The ground-state spin of Mn₈ as a butterfly with four outer sites

All 8 sites are Mn²⁺ (s = 5/2). H = Σ J Sᵢ·Sⱼ over 13 bonds (model values, cm⁻¹):
J = 6 on 1–2
J = 2 on 1–5, 1–6, 2–7, 2–8, 3–5, 3–7, 4–6, 4–8
J = 1 on 1–3, 1–4, 2–3, 2–4
Without diagonalizing, which total spin from 0 to 20 has the least energy E(S)? M is the total Sᶻ.

Bounds are rounded outwards (lower ones down, upper ones up). Differences and the percentage come from the printed bounds.

Lieb–Mattis fails on the loop 1–2–3–1, with its 3 antiferromagnetic bonds. A best collinear state turns 2, 3, 4 down and frustrates 1–5, 1–6, 2–3, 2–4, for an energy −162.5 + 2×37.5 = −87.5 and |M| = 5. Others tie with it at |M| = 0.

S(A) sums the spins on the sites A, and a ⊗ b → c gives the sizes of two spins and of their sum. In a coupled state Sᵢ acts as gᵢS(A) (projection theorem), with g = 1 at first. Joining A to B adds the energy K times the product S(A)·S(B), where K = Σ J gᵢgⱼ over the bonds between them:
  Align S(1,8) to 5: g = 1/2.
  Align S(2,5) to 5: g = 1/2.
  S₃ with S₇, 5/2 ⊗ 5/2 → 2: product (6 − 8.75 − 8.75)/2 = −5.75, K = 2, energy −11.5; g scales by 1/2 and 1/2.
  S(1,8) with S(3,7), 5 ⊗ 2 → 7: product (56 − 30 − 6)/2 = 10, K = 1×(1/2)×(1/2) = 0.25, energy 2.5; g scales by (30 + 10)/56 = 5/7 and 2/7.
  S(1,3,7,8) with S(2,5), 7 ⊗ 5 → 2: product (6 − 56 − 30)/2 = −40, K = 6×(5/14)×(1/2) + 2×2×(5/14)×(1/2) + 1×(1/7)×(1/2) + 2×2×(1/7)×(1/2) = 15/7, energy −600/7; g scales by (56 − 40)/6 = 8/3 and −5/3.
  S(1,2,3,5,7,8) with S₆, 2 ⊗ 5/2 → 5/2: product (8.75 − 6 − 8.75)/2 = −3, K = 2×(20/21) = 40/21, energy −40/7; g scales by (6 − 3)/8.75 = 12/35 and 23/35.
  S(1,2,3,5,6,7,8) with S₄, 5/2 ⊗ 5/2 → 0: product (0 − 8.75 − 8.75)/2 = −8.75, K = 1×(16/49) + 1×(−2/7) + 2×(23/35) + 2×(16/49) = 492/245, energy −123/7.
So min E ≤ −11.5 + 2.5 − 600/7 − 40/7 − 123/7 = −118, with S = 0. A matrix-product state certifies E(2) ≤ −129.67. Any sector with a lower bound above that is out.

Split H − 11.5M into solvable pieces, whose minima add up to a lower bound. M′ is a piece's own M:
  6 S₁·S₂ − M′ is least at 5/2 ⊗ 5/2 → 0: 6×(−8.75) − 1×0 = −52.5
  S₁·S(5,6) − 3.5M′ is least at 5/2 ⊗ 5 → 5/2: −15 − 3.5×(5/2) = −23.75; likewise S₂·S(7,8)
  S₃·S(5,7) − 4.5M′ is least at 5/2 ⊗ 5 → 7/2: −11.5 − 4.5×(7/2) = −27.25; likewise S₄·S(6,8)
  0.5 S(1,3,5)² − 3.5M′ is least at spin 5/2: 0.5×8.75 − 3.5×(5/2) = −4.375; likewise S(1,4,6)², S(2,3,7)² and S(2,4,8)²
Bonds in several pieces get their full J: 2×1 = 2 on 1–5, 3–5 (and bonds equivalent by symmetry). The pieces' fields total 3×3.5 + 1 = 11.5 on 1, 2; 4.5 + 2×3.5 = 11.5 on 3…8. Subtract the squares' s(s+1) terms, 52.5. The sum is −52.5 − 2×23.75 − 2×27.25 − 4×4.375 − 52.5 = −224.5, so at M = S, E(S) ≥ −224.5 + 11.5S. That reaches −129.67 at S ≈ 8.25, and excludes S ≥ 9.

A moment bound minimizes ⟨H⟩ requiring only ⟨O†O⟩ ≥ 0 for spin polynomials O of a given degree (at degree 3, scalars and vectors on connected sites), and that S² acts as S(S+1) in the moments used. Optimality adds two facts about a sector's lowest state: ⟨[H, Sᵢ·Sⱼ×Sₖ]⟩ = 0, and ⟨[O, [H, O]]⟩ ≥ 0 for O = Σ c Sᵢ·Sⱼ. Certified bounds on E(S) (costs are for S = 2), with a dash where one wasn't run:
S | multiplets | degree 1 (10 moments, <0.1 s) ≥ | degree 2 (128, 0.1 s) ≥ | + optimality (128, 0.3 s) ≥ | + degree 3 (645, 2 s) ≥ | trial ≤
0 | 2666 | −151.50 | −131.13 | −130.79 | −129.80 | −129.57
1 | 7700 | −151.68 | −131.29 | −130.99 | −130.05 | −129.45
2 | 11,900 | −151.94 | −131.31 | −130.99 | −130.12 | −129.67
3 | 14,875 | −150.86 | −130.64 | −130.31 | −129.41 | −129.11
4 | 16,429 | −147.51 | −128.10 | – | – | –
5 | 16,576 | −142.51 | −123.16 | – | – | –
6 | 15,520 | −136.51 | −116.85 | – | – | –
7 | 13,600 | −129.51 | – | – | – | –
8 | 11,200 | −121.51 | – | – | – | –
The spins not listed are already excluded.

Degree 1 removes S = 7 and 8; degree 2 removes S = 4, 5 and 6; optimality removes none; degree 3 removes S = 3. E(2) is enclosed to 0.45 cm⁻¹ (0.35% of 129.67). The bounds don't decide among S = 0, 1 and 2. The trial energy for S = 0 is 0.1 cm⁻¹ above that for 2, and E(0) is enclosed to 0.23.

Uncertified mean ⟨Sᶻᵢ⟩ at M = S = 2 in the last relaxation (trial state in brackets): −0.12 (−0.12) on {1,2}, −1.30 (−1.35) on {3,4}, 1.21 (1.23) on {5,6,7,8}. Over all sites they add up to M, apart from rounding.